A donor in a parabolic dot and a magnetic field

The confinement has ω_x = 1, ω_y = 1 and ω_z = 1, and B = 0.25 lies along z. In effective atomic units and without spin, H = ½(p + A)² + ½x² + ½y² + ½z² − 1/r, with A = (−0.125y, 0.125x, 0). Enclose E, the lowest level with L_z = m = 0 and even parity under z → −z, in the 3D continuum.

Bounds, including intermediate ones, are rounded outwards (lower ones down, upper ones up), and each ε up to which W ≥ 0 is proved is rounded down. Gaps and percentages come from the printed numbers.

In this sector H = H₀ − 1/r with H₀ = ½p² + (65/128)ρ² + ½z², where ρ² = x² + y². Its transverse frequency is 1.008. Its spectrum in the sector starts at E₀ = 1.008 + 0.5·1 ≈ 1.508.

Dropping the harmonic terms leaves the Coulomb level n = 1, so E ≥ −1/2. By the diamagnetic inequality, 0.315(p + A)² − 1/r ≥ −0.5/0.63. The rest of H is at least 0.914, so E ≥ 0.120. Giving 0.315p² to the attraction puts its level n = 1 at −0.5/0.63. Then H₀ − 0.315p² starts at 1.508·√0.37 ≥ 0.917. Together, E ≥ 0.123. From above, the trial function e^(−λr) with nℓ = 1s has ⟨H⟩ = 0.5λ² − λ + (97/64)/λ², and λ = 1.7 gives E ≤ 0.270.

To prove E ≥ ε, show that H − ε has no negative eigenvalue. For a share t of the kinetic energy, write H − ε = [t(p² + λ²)/2 − 1/r] + W. The bracket is diagonal in the Sturmians, which are Coulomb functions with the common exponent λ and ⟨1/r⟩ = 1. Its entries are tλn − 1, with n = radial nodes + ℓ + 1, so only the first few are negative. If W ≥ 0, then W ≥ WP(PWP)⁻¹PW for any projector P (Aronszajn), and with P on a few Sturmians that leaves a finite matrix. For one function φ, with w = ⟨s, Wφ⟩ on each Sturmian s, the determinant changes sign, so that one negative eigenvalue is lifted, if ⟨φ, Wφ⟩ + Σw²/(tλn − 1) < 0. Sturmians left out of a table have w = 0.

Take t = 0.462, λ = 2 and ε = 0.181. Then H₀ − 0.231p² starts at 1.5078·√0.538 ≥ 1.1059. That is at least ε + tλ²/2 = 1.105, so W ≥ 0. For the single Sturmian φ with nℓ = 1s,
  Wφ = [1.076/r − 2.181 + (65/128)ρ² + ½z²]φ.
The table has each operator's element between s and φ at λ = 1. By scaling, w is their sum with the weights −2.181/2 = −1.0905, 0.5078125/2³ ≈ 0.06347656 and 0.5/2³ = 0.0625, plus 1.076 for s = φ.
s (nℓ) | overlap | ρ² | z² | w | tλn − 1 | w²/(tλn − 1)
1s | 1 | 2 | 1 | 0.17495 | −0.076 | −0.40273
2s | −√2/2 | −3√2 | −3√2/2 | 0.36921 | 0.848 | 0.16075
3s | 0 | 2√3 | √3 | 0.32814 | 1.772 | 0.060765
3d | 0 | −√6 | √6 | −0.0023921 | 1.772 | 3.23e-6
4s | 0 | −1 | −1/2 | −0.094727 | 2.696 | 0.0033283
4d | 0 | 1 | −1 | 9.7656e-4 | 2.696 | 3.54e-7
The last column and ⟨φ, Wφ⟩ = 0.17495 add up to −0.0029 < 0. That lifts the bracket's only negative entry, so E ≥ 0.181.

Now P takes all Sturmians with n ≤ N. The upper bound is Rayleigh–Ritz's in the same shells, with its own λ, and both are checked in interval arithmetic.
N | functions | λ | t | lower | upper | gap/binding | seconds, given λ
1 | 1 | 2 | 0.462 | 0.1819 | 0.270 | 0.067 | 0.009
2 | 2 | 2.7 | 0.2967 | 0.1828 | 0.199 | 0.012 | 0.01
3 | 4 | 2.2 | 0.4045 | 0.18453 | 0.1879 | 0.0025 | 0.01
5 | 9 | 2.5 | 0.3345 | 0.184612 | 0.184731 | 9.0e-5 | 0.01
7 | 16 | 2.5 | 0.3345 | 0.1846241 | 0.1846371 | 9.8e-6 | 0.02
10 | 30 | 3 | 0.2492 | 0.18463330 | 0.18463374 | 3.3e-7 | 0.02
With E₀ ≈ 1.507782219, the binding energy obeys 1.32314847 ≤ E₀ − E ≤ 1.32314892, and relative gaps use its lower end. The earlier lower bounds fall short of the best upper one by 52% (free atom), 4.9% (diamagnetic inequality), 4.7% (shared kinetic energy) and 0.27% (one-function projection). For a host like InP (mass 0.08, permittivity 12.5) the energy unit is 13.9 meV, so this level lies about 18.4 meV below E₀ at 2.41 T.

Perturbation theory from −1/2 adds 97/64 at first order, and −8.231 (ℓ = 0) and −2.035e-4 (ℓ = 2) at second order. Its total, −7.22, is below the best lower bound by 560% of the binding energy.

At N = 5 and λ = 2.5, a small t leaves more Sturmians with tλn < 1, and a large t makes W ≥ 0 fail sooner:
t | 1/(tλ) | W ≥ 0 is proved up to ε = | lower
0.03 | 13.3 | 1.391 | none found
0.08 | 5.00 | 1.196 | 0.130
0.2 | 2.00 | 0.723 | 0.1804
0.3345 | 1.20 | 0.1847 | 0.184612
0.66 | 0.606 | −1.184 | −1.19

The best Ritz function's moments (uncertified), with the first trial's in brackets, are ⟨1/r⟩ ≈ 1.55 (1.70), ⟨ρ²⟩ ≈ 0.634 (0.692) and ⟨z²⟩ ≈ 0.318 (0.346). The weights of ℓ = 0, 2 and 4 are 0.9999986, 1.3e-6 and 2.3e-12.

Other levels, bounded the same way:
sector | level | lower | upper | level − E ≥ | ≤
m = 0, odd in z | 1 | 1.7156 | 1.7157 | 1.5309 | 1.5311
m = −1, even in z | 1 | 1.5972 | 1.5973 | 1.4125 | 1.4127
m = −1, odd in z | 1 | 2.7714 | 2.7715 | 2.5867 | 2.5869

The sector's lowest level of H + gρ² is concave in g, and its slope is the mean ⟨ρ²⟩. So the chords between lower bounds at ±g and E ≤ 0.18463374 enclose that mean.
g | lower at g | lower at −g | mean ≥ | ≤
0.2 | 0.30410655 | 0.04786409 | 0.597 | 0.684
0.02 | 0.19722876 | 0.17187032 | 0.6297 | 0.6382
0.002 | 0.18590025 | 0.18336464 | 0.6332 | 0.6346
The magnetic moment is −dE/dB = −0.0625⟨ρ²⟩, so it lies between −0.039663 and −0.039575.